Eleven strictly correlated electrons in a super-Gaussian cloud with a super-Gaussian core

In continuous three-dimensional space, eleven electrons have a density ρ that is the sum of a part ∝ exp(−r³), holding 0.5, and a part ∝ exp(−r³/8), holding 10.5. Pairs at distance d repel with w = 1/d. V is the least mean repulsion of any plan, a joint distribution of the 11 positions with density ρ.

Bounds on V are rounded outwards (lower ones down, upper ones up), and percentages come from the printed numbers unless stated otherwise.

A first bound uses only ∫r²ρ ≈ 0.5·0.903 + 10.5·3.61 ≈ 38.4. As Σ_{i<j} d² = 11Σ|r_i|² − |Σr_i|², the mean d² of the 55 pairs is at most (1/5)·38.4 = 7.68, and since w is falling and convex in d², V is at least 55 times w at that d²: V ≥ 19.8.

Upper bounds. The mean number N(r) within r is 1, 2, … at r = 0.848, 1.11, 1.31, 1.48, 1.65, 1.81, 1.98, 2.16, 2.37, 2.66. Cut ρ into 2200 thin shells of equal weight, deal them into 200 equally likely configurations, optimize each one's angles and rotate it at random. Placing electrons at N(r) = t, 1 + t, 2 + t, … for 0 < t < 1 gives V ≤ 23.1257, the zigzag t, 2 − t, 2 + t, 4 − t, 4 + t, … gives 23.0836, and annealing the deal gives 23.0751 (8 s).

Lower bounds. Suppose w ≥ g = u(r) + u(r′) + Σ_{l≤L} K_l(r, r′) P_l(cos θ) at all radii and mutual angles θ, where each kernel K_l is positive semidefinite. Summed over all pairs and self-pairs, its term is a sum of squared multipole moments, which average at least those of ρ (zero for l > 0). So V ≥ 10∫ρu + ½∬ρρK₀ − ½Σ∫ρK_l(r, r). A semidefinite program finds g in 20 radial splines, and interval arithmetic checks it everywhere, lowering it slightly where needed. Gaps to the best plan are relative to its repulsion:
L | unknowns | V ≥ | gap | time | g at r = r′ = 1.7
0 | 210 | 16.9551 | 27% | 4 s | 0.294
1 | 420 | 21.9166 | 5.0% | 8 s | 0.415 + 0.179 cos θ
2 | 630 | 22.7968 | 1.2% | 9 s | 0.451 + 0.233 cos θ + 0.075 P₂
3 | 840 | 23.0481 | 0.12% | 9 s | 0.474 + 0.274 cos θ + 0.124 P₂ + 0.037 P₃
4 | 1050 | 23.0497 | 0.11% | 12 s | 0.477 + 0.279 cos θ + 0.130 P₂ + 0.042 P₃ + 0.003 P₄

So 23.0497 ≤ V ≤ 23.0751. What follows is uncertified. In the best plan, multipole fluctuations account for 4% of the unrounded gap (l = 1), 5% (l = 2), 5% (l = 3) and 4% (l = 4). The rest is any other l, w − g on the plan's pairs, and discretization.

The bound's derivative approximates the Kantorovich potential v = δV/δρ; a trap −v would balance the repulsion. The last three columns are averages over the best plan, for an electron at r and for the count within r:
r | N(r) | ρ | v − v(3.2) | r² × outward force | distance to nearest neighbour | count's variance
0.48 | 0.20 | 0.42 | 3.13 | 0.17 | 1.5 | 0.16
0.71 | 0.61 | 0.38 | 2.93 | 0.50 | 1.5 | 0.24
1 | 1.55 | 0.32 | 2.60 | 1.27 | 1.5 | 0.26
1.3 | 2.97 | 0.25 | 2.20 | 2.37 | 1.5 | 0.31
1.5 | 4.10 | 0.21 | 1.92 | 3.19 | 1.5 | 0.09
1.6 | 4.70 | 0.19 | 1.78 | 3.61 | 1.6 | 0.45
1.8 | 5.93 | 0.15 | 1.50 | 4.42 | 1.7 | 0.45
2 | 7.14 | 0.12 | 1.23 | 5.16 | 1.8 | 1.30
2.2 | 8.23 | 0.083 | 0.984 | 5.81 | 1.9 | 1.00
2.4 | 9.13 | 0.056 | 0.753 | 6.39 | 2.0 | 0.47
2.8 | 10.32 | 0.020 | 0.344 | 7.32 | 2.2 | 0.23
3.2 | 10.83 | 0.0052 | 0 | 7.99 | 2.6 | 0.14

How closely the rounded series for g follow w at r = r′ = 1.7:
θ | w | L = 1 | L = 2 | L = 4
15° | 2.253 | 0.588 | 0.744 | 0.899
30° | 1.136 | 0.570 | 0.700 | 0.814
45° | 0.769 | 0.542 | 0.635 | 0.698
60° | 0.588 | 0.505 | 0.558 | 0.581
75° | 0.483 | 0.461 | 0.481 | 0.483
90° | 0.416 | 0.415 | 0.414 | 0.413
105° | 0.371 | 0.369 | 0.361 | 0.368
120° | 0.340 | 0.326 | 0.325 | 0.339
150° | 0.304 | 0.260 | 0.296 | 0.303
180° | 0.294 | 0.236 | 0.293 | 0.289

Each program's dual is a relaxed pair distribution. In any plan 11 + 2⟨Σ_{i<j} P_l(cos θ)⟩ is a mean square, but these distributions need to keep it nonnegative only for l ≤ L:
l | L = 1 | L = 2 | L = 4 | plan
1 | 0.3 | 0.1 | 0.02 | 0.04
2 | −40 | 1.3 | 1.4 | 1.5
3 | 26 | −28 | 1.0 | 0.8
4 | 44 | 52 | 1.0 | 2.2
5 | −6 | 0.9 | 34 | 36
6 | −10 | 28 | 12 | 11

Some of the plan's configurations, as radii and angles from the outermost, with their repulsion before rounding:
3.3 at 0°, 2.0 at 90°, 2.0 at 90°, 2.0 at 88°, 1.9 at 135°, 1.9 at 133°, 1.8 at 133°, 1.3 at 54°, 1.3 at 52°, 1.2 at 52°, 0.39 at 176°: repulsion 23.2
3.0 at 0°, 2.4 at 144°, 2.3 at 80°, 2.1 at 103°, 1.9 at 83°, 1.6 at 122°, 1.6 at 134°, 1.5 at 59°, 1.2 at 60°, 1.0 at 45°, 0.56 at 142°: repulsion 23.1
2.7 at 0°, 2.6 at 142°, 2.3 at 79°, 2.1 at 92°, 2.1 at 90°, 1.7 at 129°, 1.7 at 130°, 1.4 at 60°, 1.0 at 56°, 1.0 at 55°, 0.66 at 146°: repulsion 23.1
3.0 at 0°, 2.6 at 154°, 2.3 at 77°, 2.2 at 116°, 1.9 at 79°, 1.6 at 63°, 1.6 at 109°, 1.3 at 135°, 1.3 at 65°, 0.92 at 33°, 0.75 at 134°: repulsion 23.0
3.0 at 0°, 2.7 at 156°, 2.3 at 119°, 2.2 at 75°, 1.9 at 79°, 1.6 at 65°, 1.5 at 105°, 1.3 at 67°, 1.3 at 134°, 0.88 at 28°, 0.82 at 134°: repulsion 22.9